The order of the low levels of LiHeH⁴⁺ (isosceles triangle with apex angle 30°, R = 1.25 bohr)

Two electrons move in the continuum around fixed nuclei: Li and H are each a distance R from He, at an angle of 30°, where R = 1.25. In atomic units Ĥ = h₁ + h₂ + 1/r₁₂, with h = −∇²/2 − 3/r_Li − 2/r_He − 1/r_H. Energies omit the nuclear repulsion, 3/0.6471 + 2/1.25 + 6/1.25 ≈ 11.036. The point group is Cs, with Li at (0.46, 0, 0), He at (−0.76, −0.29, 0) and H at (0.15, 0.57, 0). Levels are numbered 1¹A′, 2¹A′, … in each sector. How much of their order can be proved?

Bounds are rounded outwards (lower ones down, upper ones up). Gaps come from the printed numbers.

The states of h below −0.93 are counted by the eigenvalues above 1 of its Birman–Schwinger kernel. Expanding that in 1950 Sturmians, with a bound on the rest, shows that eigenvalue number 30 is at most 0.964, so there are only 29: 19×a′ + 10×a″. Gaussian orbitals |i⟩ approximate those, and 6×a′ + 3×a″ more allow for correlation. Bounds on their residuals prove h ≥ Σ eᵢ|i⟩⟨i| − 0.93(1 − P), where P projects on all 38. These are the main ones used below, with their radius about the centre of charge, their mean inverse distance from each kind of centre (which shows where they sit) and their e:

orbital | √⟨r²⟩ | ⟨1/r_Li⟩ | ⟨1/r_He⟩ | ⟨1/r_H⟩ | e
1a′ | 0.667 | 2.97 | 0.88 | 1.63 | −7.723
2a′ | 1.01 | 1.08 | 2.12 | 0.89 | −4.899
3a′ | 1.15 | 1.15 | 0.79 | 1.47 | −3.638
1a″ | 1.27 | 0.99 | 0.77 | 0.91 | −3.271
4a′ | 1.7 | 0.94 | 0.56 | 0.77 | −2.762

Without repulsion a configuration has its bare energy, the sum of its e. A state with an electron outside P is only known to lie above −7.723 − 0.93 = −8.653, a ceiling on every bound from these orbitals. Bazley's projection restores part of the repulsion: by Cauchy–Schwarz, 1/r₁₂ is at least the operator that is (Q r₁₂ Q)⁻¹ on a set Q of configurations and 0 elsewhere, so that replacement lowers every level. Here Q holds all 1444 products, and the true Ĥ in the same space gives upper bounds (31 s). Each gap is relative to the level's distance below the one-electron ion at −7.707.

level | leading configuration (uncertified) | its bare energy | lower | upper | gap
1¹A′ | (1a′)² 96% | −7.723 − 7.723 = −15.446 | −13.832 | −13.676 | 2.6%
1³A′ | 1a′ 2a′ over 99% | −7.723 − 4.899 = −12.622 | −11.814 | −11.785 | 0.71%
2¹A′ | 1a′ 2a′ 95% | −7.723 − 4.899 = −12.622 | −11.605 | −11.523 | 2.1%
2³A′ | 1a′ 3a′ 98% | −7.723 − 3.638 = −11.361 | −10.487 | −10.450 | 1.3%
3¹A′ | 1a′ 3a′ 93% | −7.723 − 3.638 = −11.361 | −10.319 | −10.247 | 2.8%
1³A″ | 1a′ 1a″ 97% | −7.723 − 3.271 = −10.994 | −10.182 | −10.150 | 1.3%
1¹A″ | 1a′ 1a″ 94% | −7.723 − 3.271 = −10.994 | −10.083 | −10.028 | 2.4%
3³A′ | 1a′ 4a′ 96% | −7.723 − 2.762 = −10.485 | −9.799 | −9.767 | 1.6%
4¹A′ | 1a′ 4a′ 90% | −7.723 − 2.762 = −10.485 | −9.719 | −9.657 | 3.2%

The same calculation puts every other level at −9.387 or above, so exactly 5·1 + 4·3 = 17 states lie lower, counting each level's spin and spatial degeneracy. The proved order is 1¹A′ < 1³A′ < 2¹A′ < 2³A′ < 3¹A′ < 1³A″ < 1¹A″ < 3³A′ < 4¹A′.

Separate Temple–Lehmann bounds with correlated Gaussians narrow 1¹A′ to [−13.6868824, −13.6868133], 1³A′ to [−11.787295, −11.787109] and 1³A″ to [−10.154065, −10.153339].

Where one configuration makes up at least half of both a triplet and a singlet of the same symmetry, the best of these enclosures test Hund's rule. The means are those of the pure configuration in each spin:

configuration | levels | ⟨r₁₂⟩ | ⟨1/r₁₂⟩ | singlet − triplet | lower level
1a′ 2a′ | 1³A′, 2¹A′ | 1.35, 1.19 | 0.838, 1.12 | [0.182109, 0.264295] | triplet
1a′ 3a′ | 2³A′, 3¹A′ | 1.27, 1.10 | 0.929, 1.21 | [0.131, 0.240] | triplet
1a′ 1a″ | 1³A″, 1¹A″ | 1.36, 1.24 | 0.868, 1.05 | [0.070339, 0.126065] | triplet
1a′ 4a′ | 3³A′, 4¹A′ | 1.60, 1.55 | 0.742, 0.907 | [0.048, 0.142] | triplet